A one-dimensional cluster A₃BC with contact forces

The real line holds three bosons A of mass 4, one particle B of mass 9 and a fixed centre C. H = Σpᵢ²/2mᵢ + Σgᵢⱼδ(xᵢ − xⱼ) over ten pairs (ħ = 1), where g(AA) = 0, g(AB) = −2, g(AC) = −4 and g(BC) = 1. Is A₃BC stable, and where is the bottom E of its spectrum?

Decimal bounds, including those on the margin of stability, are rounded outwards (lower ones down, upper ones up). Percentages come from the printed bounds.

A pair of reduced mass μ has the cusp exp(−κ|x|), with κ = −μg: κ(AA) = 0 × 2 = 0, κ(AB) = 2 × 36/13 = 72/13, κ(AC) = 4 × 4 = 16 and κ(BC) = −1 × 9 = −9. So AB is bound at −½ × 72/13 × 2 = −72/13 and AC is bound at −½ × 16 × 4 = −32.

Share each particle's kinetic energy equally among its attractive pairs (two for A, three for B), which then have reduced masses μ(AB) = 216/35 and μ(AC) = 8. Dropping the BC repulsion leaves E ≥ −Σμg²/2 = −8016/35 ≥ −229.0286.

Barta: E is at least the least Hψ/ψ of any positive ψ. The product ψ of the ten cusps cancels every δ, and decays in each gap at the rate a = Σκ of the pairs spanning it. With vᵢ = −∂ᵢ ln ψ/mᵢ, the ten orderings up to reflection have
ordering | a | v | Hψ/ψ = −Σ½mv² | probability
AAABC | 280/13, 560/13, 840/13, 39 | −70/13, −70/13, −70/13, 37/13, 0 | −71121/338 | 0.0105
AAACB | 280/13, 560/13, 840/13, 99/13 | −70/13, −70/13, −70/13, 0, 11/13 | −59889/338 | 0.0537
AABAC | 280/13, 560/13, 371/13, 39 | −70/13, −70/13, 21/13, −34/13, 0 | −47793/338 | 0.0238
AABCA | 280/13, 560/13, 371/13, 280/13 | −70/13, −70/13, 21/13, 0, 70/13 | −62769/338 | 0.0430
AACAB | 280/13, 560/13, 235/13, 99/13 | −70/13, −70/13, 0, 34/13, 11/13 | −44913/338 | 0.1920
AACBA | 280/13, 560/13, 235/13, 280/13 | −70/13, −70/13, 0, −5/13, 70/13 | −59025/338 | 0.0679
ABAAC | 280/13, 235/13, 371/13, 39 | −70/13, 5/13, −34/13, −34/13, 0 | −29073/338 | 0.0566
ABACA | 280/13, 235/13, 371/13, 280/13 | −70/13, 5/13, −34/13, 0, 70/13 | −44049/338 | 0.1025
ACAAB | 280/13, 371/13, 235/13, 99/13 | −70/13, 0, 34/13, 34/13, 11/13 | −29937/338 | 0.2899
BAAAC | 99/13, 235/13, 371/13, 39 | −11/13, −34/13, −34/13, −34/13, 0 | −14961/338 | 0.1601
The least value, in AAABC, proves E ≥ −71121/338 ≥ −210.4172. The probabilities go as 1/Πa, and averaging with their unrounded values gives E ≤ −111.4370.

The v need not be a gradient. Squaring ∂ᵢ + mᵢvᵢ proves E ≥ −max Σ½mv² whenever the separation speeds of two neighbours, before and after their exchange, add up to at least −2g: 0 for AA, 4 for AB, 8 for AC and −2 for BC. The centre C keeps v = 0. The optimum rounds to this, with v reversed and negated in mirror images.
ordering | v | Σ½mv²
AAABC | −3.96, −3.96, −3.96, 2.96, 0 | 133.5168
AAACB | −4.64, −4.64, −4.64, 0, 0.96 | 133.3248
AABAC | −5.25, −5.25, −0.42, −3.34, 0 | 133.355
AABCA | −4.41, −4.41, 1.64, 0, 4.66 | 133.3268
AACAB | −4.67, −4.67, 0, 3.36, 2.29 | 133.41325
AACBA | −4.7, −4.7, 0, −0.36, 4.71 | 133.3114
ABAAC | −5.85, −2.34, −3.17, −3.17, 0 | 133.2808
ABACA | −5.4, −1.25, −3.3, 0, 4.83 | 133.78905
ACAAB | −4.65, 0, 3.33, 3.33, 3.18 | 133.1064
BAAAC | −3.84, −3.35, −3.35, −3.35, 0 | 133.6902
In AACBA, for instance, AA has 2 × 0 = 0, AC has 4.7 + 3.3 = 8 with ACABA, CB has −0.36 − 1.64 = −2 with AABCA and BA has 5.07 − 1.07 = 4 with AACAB. Hence E ≥ −133.78905.

For an upper bound, let the rate in a gap depend freely on the two groups that it separates: a = 19.9 for A–A₂BC, 17.8 for B–A₃C, 52.2 for C–A₃B, 40 for A₂–ABC, 28.4 for AB–A₂C, 40 for AC–A₂B and 60.2 for BC–A₃.
ordering | probability, rounded to sum to 1 | v | Σ½mv² | contacts Σga
AAABC | 0.0267 | −4.975, −5.025, −5.05, 8/9, 0 | 154.6 | −120.4 + 52.2 = −68.2
AAACB | 0.0783 | −4.975, −5.025, −5.05, 0, 89/45 | 168.6 | −240.8 + 17.8 = −223
AABAC | 0.0402 | −4.975, −5.025, 0, −3.05, 0 | 118.6 | −80 − 80 − 208.8 = −368.8
AABCA | 0.1055 | −4.975, −5.025, 0, 0, 4.975 | 149.5 | −80 + 40 − 79.6 = −119.6
AACAB | 0.1661 | −4.975, −5.025, 0, 2.65, 89/45 | 131.6 | −160 − 113.6 − 35.6 = −309.2
AACBA | 0.1486 | −4.975, −5.025, 0, 17/18, 4.975 | 153.5 | −160 + 28.4 − 39.8 = −171.4
ABAAC | 0.0566 | −4.975, −17/18, −2.9, −3.05, 0 | 88.94 | −39.8 − 56.8 − 208.8 = −305.4
ABACA | 0.1486 | −4.975, −17/18, −2.9, 0, 4.975 | 119.8 | −39.8 − 56.8 − 160 − 79.6 = −336.2
ACAAB | 0.1661 | −4.975, 0, 2.9, 2.65, 89/45 | 97.97 | −79.6 − 160 − 35.6 = −275.2
BAAAC | 0.0633 | −89/45, −2.65, −2.9, −3.05, 0 | 67.07 | −35.6 − 208.8 = −244.4
The unrounded entries give E ≤ −126.0709, and sums of 3, 8 and 24 such functions, with identical particles told apart and then symmetrized, give −127.0067, −128.2080 and −128.7037 (2.5 s).

Against E ≤ −128.7037, relative gaps are 78% for shared kinetic energy, 63% for Barta and 3.6% for the unrounded v, whose bound is −133.3995 (20 ms). Dropping the BC repulsion lowers that to −143.608. Uncertified, the optimum's multipliers (and the trial state) give probability 0.165 (0.179) to AACAB, 0.181 (0.155) to AACBA and 0.148 (0.150) to ABACA, the trial state's three likeliest orderings, while ⟨δ⟩ is 9.18 (9.06) for AA, 10.84 (9.99) for AB, 17.43 (17.24) for AC and 7.40 (9.99) for BC.

The same bound on the fragments gives thresholds of −96 for B + A₃C, at least −85.5785 for A + A₂BC, −904/13 for AB + A₂C, at least −43.3523 for AC + A₂B, at least −41.4229 for A₂ + ABC, at least −17.3586 for C + A₃B and 0 for BC + A₃. So A₃BC is stable, by at least 32.7037 and at most 37.3995, against B + A₃C.